Quantum Max Cut on a 4-regular graph with 11 vertices and 22 edges

On 11 qubits, hᵢⱼ = (1 − SWAPᵢⱼ)/2 projects on a singlet. Bound the top eigenvalue λ of Σ hᵢⱼ over the 22 edges 1–2, 1–3, 1–4, 1–6, 2–3, 2–4, 2–10, 3–4, 3–7, 4–5, 5–6, 5–10, 5–11, 6–7, 6–8, 7–8, 7–9, 8–9, 8–11, 9–10, 9–11, 10–11.

Bounds are rounded outwards (lower ones down, upper ones up). Percentages come from the printed bounds, and the share of λ that the matching achieves is rounded down.

Any state's score bounds λ from below. A maximum cut, {1,4,7,8,10,11} | {2,3,5,6,9}, misses 1–4, 2–3, 5–6, 7–8, 8–11, 10–11, and scores 16/2 as a product state. Singlets on the matching 1–4, 2–10, 5–11, 6–8, 7–9 leave 1/4 on the other edges, and score 5 + 17/4 = 9.25.

From above, a star of d edges has Σh ≤ (d+1)/2, so the positive parts of 2⟨h⟩ − 1 form a fractional matching. Its dual, yᵢ + yⱼ ≥ 1 with y = 1/2 on every vertex, gives λ ≤ (22 + 5.5)/2 = 13.75.

Squares of Hermitian operators are nonnegative, and expand by h² = h and {hᵢⱼ, hᵢₖ} = (hᵢⱼ + hᵢₖ − hⱼₖ)/2. Images are under (1 4)(2 3)(5 6)(7 10)(8 11).
  (8 − 4(h₁,₂ + h₁,₃ + h₁,₄) − 3h₁,₆)² = 64 − 26(h₁,₂ + h₁,₃ + h₁,₄) − 21h₁,₆ − 8(h₂,₃ + h₂,₄ + h₃,₄) − 6(h₂,₆ + h₃,₆ + h₄,₆), weight 11, 2 images
  (10 − 5(h₁,₂ + h₂,₃ + h₂,₄) − 4h₂,₁₀)² = 100 − 40(h₁,₂ + h₂,₃ + h₂,₄) − 34h₂,₁₀ − 12.5(h₁,₃ + h₁,₄ + h₃,₄) − 10(h₁,₁₀ + h₃,₁₀ + h₄,₁₀), weight 7, 2 images
  (6 − 3(h₁,₆ + h₆,₈) − 2(h₅,₆ + h₆,₇))² = 36 − 16.5(h₁,₆ + h₆,₈) − 12(h₅,₆ + h₆,₇) − 3(h₁,₅ + h₁,₇ + h₅,₈ + h₇,₈) − 4.5h₁,₈ − 2h₅,₇, weight 31, 2 images
  (2 − (h₇,₉ + h₈,₉ + h₉,₁₀ + h₉,₁₁))² = 4 − 1.5(h₇,₉ + h₈,₉ + h₉,₁₀ + h₉,₁₁) − 0.5(h₇,₈ + h₇,₁₀ + h₇,₁₁ + h₈,₁₀ + h₈,₁₁ + h₁₀,₁₁), weight 137
  (10 − 5(h₂,₁₀ + h₉,₁₀) − 3h₅,₁₀ − 4h₁₀,₁₁)² = 100 − 45(h₂,₁₀ + h₉,₁₀) − 30h₅,₁₀ − 38h₁₀,₁₁ − 7.5(h₂,₅ + h₅,₉) − 12.5h₂,₉ − 10(h₂,₁₁ + h₉,₁₁) − 6h₅,₁₁, weight 11, 2 images
  (5 − 2(h₅,₁₁ + h₉,₁₁ + h₁₀,₁₁) − 3h₈,₁₁)² = 25 − 9(h₅,₁₁ + h₉,₁₁ + h₁₀,₁₁) − 12h₈,₁₁ − 3(h₅,₈ + h₈,₉ + h₈,₁₀) − 2(h₅,₉ + h₅,₁₀ + h₉,₁₀), weight 18, 2 images
  (3 − 2(h₈,₉ + h₈,₁₁ + h₉,₁₁))² = 9 − 6(h₈,₉ + h₈,₁₁ + h₉,₁₁), weight 35
The weighted sum is ≥ 0, with constant 2×11×64 + 2×7×100 + 2×31×36 + 137×4 + 2×11×100 + 2×18×25 + 35×9 = 9003. Dropping non-edges, each coefficient of −h should reach 741:
  1–2, 3–4: 11×26 + 11×8 + 7×40 + 7×12.5 = 741.5
  1–3, 2–4: 11×26 + 11×8 + 7×12.5 + 7×40 = 741.5
  1–4: 2×11×26 + 2×7×12.5 = 747
  1–6, 4–5: 11×21 + 31×16.5 = 742.5
  2–3: 2×11×8 + 2×7×40 = 736, short by 5
  2–10, 3–7: 7×34 + 11×45 = 733, short by 8 each
  5–6: 2×31×12 = 744
  5–10, 6–7: 31×12 + 11×30 + 18×2 = 738, short by 3 each
  5–11, 6–8: 31×16.5 + 11×6 + 18×9 = 739.5, short by 1.5 each
  7–8, 10–11: 31×3 + 137×0.5 + 11×38 + 18×9 = 741.5
  7–9, 9–10: 137×1.5 + 11×45 + 18×2 = 736.5, short by 4.5 each
  8–9, 9–11: 137×1.5 + 11×10 + 18×3 + 18×9 + 35×6 = 741.5
  8–11: 137×0.5 + 2×18×12 + 35×6 = 710.5, short by 30.5
Since h ≤ 1, λ ≤ (9003 + 69.5)/741 < 12.2436.

Diagonalization certifies 10.9442 ≤ λ ≤ 10.9443. Measured from the lower end, the stars are 26% off and these squares 12%. At level k of a hierarchy, a semidefinite program finds the best sum of squares of degree-k polynomials in Paulis or swaps:
  Pauli level 1 (30 moments): λ ≤ 14.6165, 34% off
  swap level 1 (540 moments, 0.2 s): λ ≤ 11.4755, 4.9% off
  Pauli level 2 (540 moments, 0.4 s): λ ≤ 11.2910, 3.2% off

Uncertified ⟨h⟩ at swap level 1 (in brackets, the top eigenstate), for one edge of each symmetry class: 0.44 (0.32) on 1–2, 0.50 (0.49) on 1–3, 0.42 (0.50) on 1–4, 0.70 (0.76) on 1–6, 0.39 (0.24) on 2–3, 0.70 (0.77) on 2–10, 0.54 (0.47) on 5–6, 0.42 (0.46) on 5–10, 0.57 (0.45) on 5–11, 0.37 (0.38) on 7–8, 0.63 (0.54) on 7–9, 0.38 (0.27) on 8–9, 0.72 (0.86) on 8–11. The relaxation puts 17.872 on the 55 pairs within {1…11}, where a total spin ≥ 1/2 allows (11 − 1)(11 + 3)/8 = 17.5. That constraint alone gives 11.2599, closing 41% of the gap.

Total spin 11/2 scores 0. For each lower total spin S, the top eigenvalue, and its bound from swap level 1 with ⟨hS²⟩ = S(S+1)⟨h⟩ imposed:
  S = 9/2, irrep [10,1], dimension 11 − 1 = 10: x/2 ≈ 3.230, where x³ − 13x² + 52x − 63 = 0; bound 3.402
  S = 7/2, irrep [9,2], dimension 55 − 11 = 44: 6.020; bound 6.427
  S = 5/2, irrep [8,3], dimension 165 − 55 = 110: 8.238; bound 8.722
  S = 3/2, irrep [7,4], dimension 330 − 165 = 165: 9.901; bound 10.312
  S = 1/2, irrep [6,5], dimension 462 − 330 = 132: 10.944; bound 11.260
Only S = 1/2 has a bound reaching λ.

By the printed squares alone, the matching achieves 9.25/12.2436 ≥ 75.5% of λ.